Casimir bounds for Fe₁₄ as a trivalent cage of 2 triangles, 3 quadrilaterals and 4 hexagons

Sites 1, 2, 5, 8, 9, 12 are Fe²⁺ (s = 2); sites 3, 4, 6, 7, 10, 11, 13, 14 are Fe³⁺ (s = 5/2). H = Σ J Sᵢ·Sⱼ over 21 bonds (model values, cm⁻¹):
J = 20 on 1–13, 1–14, 2–3, 2–4, 3–8, 4–5, 5–6, 7–8, 9–10, 9–14, 11–12, 12–13
J = 10 on 1–2, 3–4, 5–12, 6–7, 6–11, 7–10, 8–9, 10–11, 13–14
Bound E₀, the lowest of its 2.6×10¹⁰ energies, by splitting H into solvable pieces.

Bounds, including those in the coupled state's steps, are rounded outwards (lower ones down, upper ones up). Gaps, the slack and its shares come from the printed numbers.

If H is a sum of pieces, E₀ is at least the sum of their lowest eigenvalues. S(A) sums the spins on the sites A, so S(A)² = Σ s(s+1) + 2Σ Sᵢ·Sⱼ. Two such spins of sizes a and b, coupled to c (written a ⊗ b → c), have S(A)·S(B) = [c(c+1) − a(a+1) − b(b+1)]/2. Images are under the 4 symmetries generated by (3 4)(5 8)(6 7)(9 12)(10 11)(13 14) and (1 2)(3 13)(4 14)(5 9)(6 10)(7 11)(8 12).

Minimizing each bond, E₀ ≥ −3×10×2×(2 + 1) − 12×20×2×(5/2 + 1) − 6×10×(5/2)×(5/2 + 1) = −2385. That would need S₆·S(5,7,11) = −7 − 2×8.75 = −24.5, below its minimum −20.

A star is a site with some of its neighbours. A linear program shares the couplings among stars:
  5 S₁·S(2,13,14) ≥ −5×2×(7 + 1) = −80; likewise S₂·S(1,3,4)
  5 S₃·S(2,4,8) ≥ −5×(5/2)×(13/2 + 1) = −93.75; likewise S₄·S(2,3,5), S₁₃·S(1,12,14) and S₁₄·S(1,9,13)
  5 S₅·S(4,6,12) ≥ −5×2×(7 + 1) = −80; likewise S₈·S(3,7,9), S₉·S(8,10,14) and S₁₂·S(5,11,13)
  5 S₆·S(5,7,11) ≥ −5×(5/2)×(7 + 1) = −100; likewise S₇·S(6,8,10), S₁₀·S(7,9,11) and S₁₁·S(6,10,12)
  10 S₁·S(13,14) ≥ −10×2×(5 + 1) = −120; likewise S₂·S(3,4)
  10 S₅·S(4,6) ≥ −10×2×(5 + 1) = −120; likewise S₈·S(3,7), S₉·S(10,14) and S₁₂·S(11,13)
Pairs in several pieces get their full J: 2×5 = 10 on 1–2, 3–4, 5–12, 6–7, 6–11; 10 + 2×5 = 20 on 1–13, 3–8, 5–6 (and pairs equivalent by symmetry). So E₀ ≥ −2×80 − 4×93.75 − 4×80 − 4×100 − 2×120 − 4×120 = −1975. No weights do better: ⟨Sᵢ·Sⱼ⟩ = −4 on 1–2, 5–12, 8–9; −6 on 1–13, 1–14, 2–3, 2–4; −7.75 on 3–4, 13–14; −5 on 3–8, 4–5, 9–14, 12–13; −7 on 5–6, 7–8, 9–10, 11–12; −6.25 on 6–7, 10–11; −6.75 on 6–11, 7–10 obeys all such inequalities at this energy. But it makes S(1,13,14)² = 23.5 + 2×(−2×6 − 7.75) = −16, below its minimum 0.

Adding triangles:
  5 S₁·S(2,13,14) ≥ −5×2×(7 + 1) = −80; likewise S₂·S(1,3,4)
  5 S₅·S(4,6,12) ≥ −5×2×(7 + 1) = −80; likewise S₈·S(3,7,9), S₉·S(8,10,14) and S₁₂·S(5,11,13)
  5 S₆·S(5,7,11) ≥ −5×(5/2)×(7 + 1) = −100; likewise S₇·S(6,8,10), S₁₀·S(7,9,11) and S₁₁·S(6,10,12)
  5 S(1,13,14)² ≥ 0; likewise S(2,3,4)²
  5 S₃·S(2,8) ≥ −5×(5/2)×(4 + 1) = −62.5; likewise S₄·S(2,5), S₁₃·S(1,12) and S₁₄·S(1,9)
  10 S₅·S(4,6) ≥ −10×2×(5 + 1) = −120; likewise S₈·S(3,7), S₉·S(10,14) and S₁₂·S(11,13)
Pairs in several pieces get their full J: 2×5 = 10 on 1–2, 5–12, 6–7, 6–11; 10 + 2×5 = 20 on 1–13, 3–8, 5–6 (and pairs equivalent by symmetry). Subtract the squares' s(s+1) terms, 10×6 + 20×8.75 = 235. So E₀ ≥ −2×80 − 4×80 − 4×100 − 4×62.5 − 4×120 − 235 = −1845. Bicliques such as S(5,11)·S(6,12) gain nothing.

S(A)², S(B)² and S(A)·S(B) commute, so mixed pieces are solvable too, bonded or not:
  −2.5 S₁·S(2,3,4) + 1.25 S(2,3,4)² is least at 2 ⊗ 2 → 4: −2.5×4 + 1.25×6 = −2.5 [2 images]
  7.5 S₁·S(2,13,14) + 1.25 S(2,13,14)² is least at 2 ⊗ 6 → 4: 7.5×(−14) + 1.25×42 = −52.5 [2 images]
  5 S₅·S(4,6,12) ≥ −5×2×(7 + 1) = −80; likewise S₈·S(3,7,9), S₉·S(8,10,14) and S₁₂·S(5,11,13)
  5 S₆·S(5,7,11) ≥ −5×(5/2)×(7 + 1) = −100; likewise S₇·S(6,8,10), S₁₀·S(7,9,11) and S₁₁·S(6,10,12)
  10 S₁·S(13,14) + 2.5 S(13,14)² is least at 2 ⊗ 4 → 2: 10×(−10) + 2.5×20 = −50 [2 images]
  10 S₅·S(4,6) ≥ −10×2×(5 + 1) = −120; likewise S₈·S(3,7), S₉·S(10,14) and S₁₂·S(11,13)
  5 S₃·S₈ ≥ −5×2×(5/2 + 1) = −35; likewise S₄·S₅, S₉·S₁₄ and S₁₂·S₁₃
Pairs in several pieces get their full J: 2×7.5 − 2×2.5 = 10 on 1–2; 2.5 − 2.5 = 0 on 1–3; 10 + 7.5 + 2.5 = 20 on 1–13; 5 + 2×2.5 = 10 on 3–4; 10 + 2×5 = 20 on 3–8, 5–6; 2×5 = 10 on 5–12, 6–7, 6–11 (and pairs equivalent by symmetry). Subtract the squares' s(s+1) terms, 5×6 + 20×8.75 = 205. So E₀ ≥ −2×2.5 − 2×52.5 − 4×80 − 4×100 − 2×50 − 4×120 − 4×35 − 205 = −1755.

Any state's mean energy bounds E₀ from above. A collinear state with 2, 3, 5, 7, 9, 11, 13 down frustrates 1–14, 2–3 and gives −10×100 − 6×62.5 − 3×40 + 2×100 = −1295. In a coupled state Sᵢ acts as gᵢS(A) (projection theorem), with g = 1 at first. Joining A to B adds the energy K times the product S(A)·S(B), where K = Σ J gᵢgⱼ over the bonds between them:
  Align S(2,14) to 9/2: g = 4/9 for s = 2 and 5/9 for s = 5/2.
  Align S(3,9) to 9/2: g = 4/9 for s = 2 and 5/9 for s = 5/2.
  Align S(4,6) to 5: g = 1/2.
  Align S(11,13) to 5: g = 1/2.
  S(4,6) with S₅, 5 ⊗ 2 → 3: product (12 − 30 − 6)/2 = −12, K = 2×20×(1/2) = 20, energy −240; g scales by (30 − 12)/12 = 3/2 and −1/2.
  S(4,5,6) with S₁₀, 3 ⊗ 5/2 → 11/2: product (35.75 − 12 − 8.75)/2 = 7.5, K = 0, energy 0; g scales by (12 + 7.5)/35.75 = 6/11 and 5/11.
  S₁ with S(2,14), 2 ⊗ 9/2 → 5/2: product (8.75 − 6 − 24.75)/2 = −11, K = 10×(4/9) + 20×(5/9) = 140/9, energy −1540/9; g scales by (6 − 11)/8.75 = −4/7 and 11/7.
  S(1,2,14) with S(3,9), 5/2 ⊗ 9/2 → 2: product (6 − 8.75 − 24.75)/2 = −13.75, K = 20×(5/9)×(44/63) + 20×(4/9)×(55/63) = 8800/567, energy < −213.4; g scales by (8.75 − 13.75)/6 = −5/6 and 11/6.
  S(11,13) with S₁₂, 5 ⊗ 2 → 3: product (12 − 30 − 6)/2 = −12, K = 2×20×(1/2) = 20, energy −240; g scales by (30 − 12)/12 = 3/2 and −1/2.
  S(4,5,6,10) with S(11,12,13), 11/2 ⊗ 3 → 5/2: product (8.75 − 35.75 − 12)/2 = −19.5, K = 10×(−1/2)×(−3/11) + 10×(9/22)×(3/4) + 10×(5/11)×(3/4) = 345/44, energy −13455/88; g scales by (35.75 − 19.5)/8.75 = 13/7 and −6/7.
  S(1,2,3,9,14) with S₇, 2 ⊗ 5/2 → 9/2: product (24.75 − 6 − 8.75)/2 = 5, K = 0, energy 0; g scales by (6 + 5)/24.75 = 4/9 and 5/9.
  S(4,5,6,10,11,12,13) with S₈, 5/2 ⊗ 2 → 9/2: product (24.75 − 8.75 − 6)/2 = 5, K = 0, energy 0; g scales by (8.75 + 5)/24.75 = 5/9 and 4/9.
  S(1,2,3,7,9,14) with S(4,5,6,8,10,11,12,13), 9/2 ⊗ 9/2 → 0: product (0 − 24.75 − 24.75)/2 = −24.75, K > 18.288, energy < −452.6.
So E₀ ≤ −2×240 − 1540/9 − 213.4 − 13455/88 − 452.6 < −1470.0, with S = 0.

method | certified E₀ | relative gap to −1626.8
21 bonds | ≥ −2385.0 | 47%
+ 56 stars | ≥ −1975.0 | 21%
+ 2 triangles | ≥ −1845.0 | 13%
+ 3 bicliques | ≥ −1845.0 | 13%
22 pieces as above | ≥ −1755.0 | 7.9%
best mixed pieces found on pairs, ≤ 6 connected sites, stars or bicliques (0.5 s) | ≥ −1751.9 | 7.7%
SDP, ⟨O†O⟩ ≥ 0 for O linear in the spins (28 moments, <0.1 s) | ≥ −2044.0 | 26%
SDP, O quadratic (1127 moments, 1 s) | ≥ −1645.0 | 1.1%
collinear | ≤ −1295.0 | 20%
coupled | ≤ −1470.0 | 9.6%
matrix-product state (80 multiplets kept, S = 0, 3 s) | ≤ −1626.8 | 0

Uncertified ⟨Sᵢ·Sⱼ⟩, averaged over images, in the matrix-product state (coupled state in brackets): −3.89 (−4.89) on 1–2, −3.84 (−1.72) on 1–13, −1.77 (−3.79) on 3–4, −5.74 (−5.58) on 3–8, −5.60 (−5.58) on 5–6, −3.80 (−3.32) on 5–12, −6.29 (−6.23) on 6–7, −6.82 (−6.22) on 6–11. The last split's slack, −1626.8 + 1755 = 128.2, divides among its pieces by how far their means in that state (from unrounded correlations) exceed their minima:
piece | mean | minimum | share with images
10 S₅·S(4,6) | −113.4 | −120 | 21%
5 S₆·S(5,7,11) | −93.5 | −100 | 20%
5 S₃·S₈ | −28.7 | −35 | 20%
5 S₅·S(4,6,12) | −75.7 | −80 | 13%
10 S₁·S(13,14) + 2.5 S(13,14)² | −42.0 | −50 | 12%
−2.5 S₁·S(2,3,4) + 1.25 S(2,3,4)² | 2.2 | −2.5 | 7%
7.5 S₁·S(2,13,14) + 1.25 S(2,13,14)² | −48.6 | −52.5 | 6%
Rounding makes the shares total 99%.